Moment bounds for a triangle of two-orbital ions with five electrons

The cluster has six orbitals and five electrons, with model parameters in eV:
- ions A, B and C: orbitals a and b at ε = 0, with b raised by 0.5; U = 2, J = 0.3
Each atom has Σ εᵢnᵢ + U Σ nᵢ↑nᵢ↓, plus Kanamori's (U − 5J/2)nᵢnⱼ − 2J Sᵢ·Sⱼ + J(c†ᵢ↑c†ᵢ↓cⱼ↓cⱼ↑ + h.c.) for each pair of its orbitals. The hopping −t Σσ (c†ᵢσ cⱼσ + h.c.) has t = 0.4 for A(a)–B(a), B(a)–C(a) and A(a)–C(a); t = 0.1 for A(b)–B(b), B(b)–C(b) and A(b)–C(b).

E(S) is this finite model's lowest energy with total spin S, measured from 3.2 eV, the rounded minimum without hopping. Do high-degree operators on single atoms or bilinears between atoms give the better lower bound?

Bounds are rounded outwards (lower ones down, upper ones up, after a tiny safety margin that can shift even round values). Gaps and percentages come from the printed numbers, and those marked ≤ are rounded up.

Writing n(s) for n electrons with spin s, the interacting atoms have these lowest energies at and near their fillings:
- A, B and C: 0(0) at 0; 1(1/2) at 0; 2(0) at 1.917; 2(1) at 1.6; 3(1/2) at 5

Without hopping, a lowest state has 1(1/2) on A, 2(1) on B and 2(1) on C, at 1.6 + 1.6. With it, numerical eigenvectors give E(1/2) ≤ −0.6506, E(3/2) ≤ −0.5220 and E(5/2) ≤ −0.0999. For certified lower bounds we minimize ⟨H⟩ over symmetric moments that make ⟨X†Y⟩ positive semidefinite for X and Y in one list for the whole cluster, in a state annihilated by Σnᵢ − 5, by the total Sᶻ − S and S⁺, and by operators that lead to an impossible sector. The list always has 1, c, c† and the bilinears within each atom.

One route adds the bilinears between atoms, which gives the D, Q and G conditions. The other makes each interacting atom's density matrix positive, and adds the spin-½ parts of its cubic operators c†cc and quintic ones c†c†ccc, with adjoints, in which just one orbital, a hopping one, appears an odd number of times. For example, with A's orbitals numbered in order, the commutator of c₁↑ with that atom's energy is 2n₁↓c₁↑ + 1.1n₂↑c₁↑ + 1.4n₂↓c₁↑ − 0.3S⁻₂c₁↓ + 0.3c†₁↓c₂↓c₂↑. Spin dressing adds Sᶻc↑ + S⁻c↓, with an ion's spin and another atom's hopping electron.

constraints | moments for each S | seconds | E(1/2) ≥ | E(3/2) ≥ | E(5/2) ≥ | gap/|E(1/2)|
atomic density matrices | 51, 51, 51 | 0.1 | −1.601 | −1.301 | −0.1001 | 146%
those + cubic | 107, 107, 107 | 0.2 | −0.943 | −0.683 | −0.1001 | 45%
those + cubic + quintic | 227, 227, 227 | 0.6 | −0.876 | −0.651 | −0.1001 | 35%
DQG | 108, 108, 108 | 0.3 | −0.893 | −0.671 | −0.1001 | 37%
DQG + atomic density matrices | 113, 113, 113 | 0.3 | −0.855 | −0.637 | −0.1001 | 31%
both routes | 273, 273, 273 | 1 | −0.776 | −0.5735 | −0.1001 | 19%
both + spin dressing | 343, 343, 343 | 1.3 | −0.7344 | −0.5521 | −0.1001 | 13%

For the doublet, which hopping takes down to −0.651 eV, the two routes do about equally well. The trial states put the quartet 128.6 meV above the doublet, and the table proves at least 98.5 meV. These are some uncertified optimal moments for S = 1/2, each rounded on its own, where a hop is Σσ (c†c + h.c.).

mean of | first row | with cubic | DQG | last row | trial state, symmetrized
electrons in A(a) | 1.000 | 1.035 | 0.880 | 0.993 | 0.999
electrons in A(b) | 0.667 | 0.631 | 0.786 | 0.674 | 0.668
spin squared on A | 1.583 | 1.308 | 1.432 | 1.349 | 1.372
hop A(a)–B(a) | 1.000 | 0.850 | 0.771 | 0.732 | 0.685
hop A(b)–B(b) | 1.333 | 0.750 | 0.576 | 0.805 | 0.712
spin product of A and B | −0.667 | −0.529 | −0.591 | −0.549 | −0.561

Scaling every hopping changes the comparison as follows, leaving out S = 5/2 (within 1 meV throughout).

S | factor | E(S) ≤ | with cubic | gap | DQG | gap
1/2 | 0.25 | −0.0722 | −0.1283 | 78% | −0.276 | 282%
1/2 | 0.5 | −0.2121 | −0.365 | 72% | −0.431 | 103%
1/2 | 2 | −2.0909 | −2.333 | 12% | −2.250 | 7.6%
1/2 | 4 | −5.5230 | −5.748 | 4.1% | −5.6090 | 1.6%
3/2 | 0.25 | −0.0558 | −0.0981 | 76% | −0.238 | 327%
3/2 | 0.5 | −0.1556 | −0.267 | 72% | −0.329 | 111%
3/2 | 2 | −1.9306 | −1.9735 | 2.2% | −1.9376 | 0.36%
3/2 | 4 | −5.03576 | −5.0517 | 0.32% | −5.03577 | ≤0.01%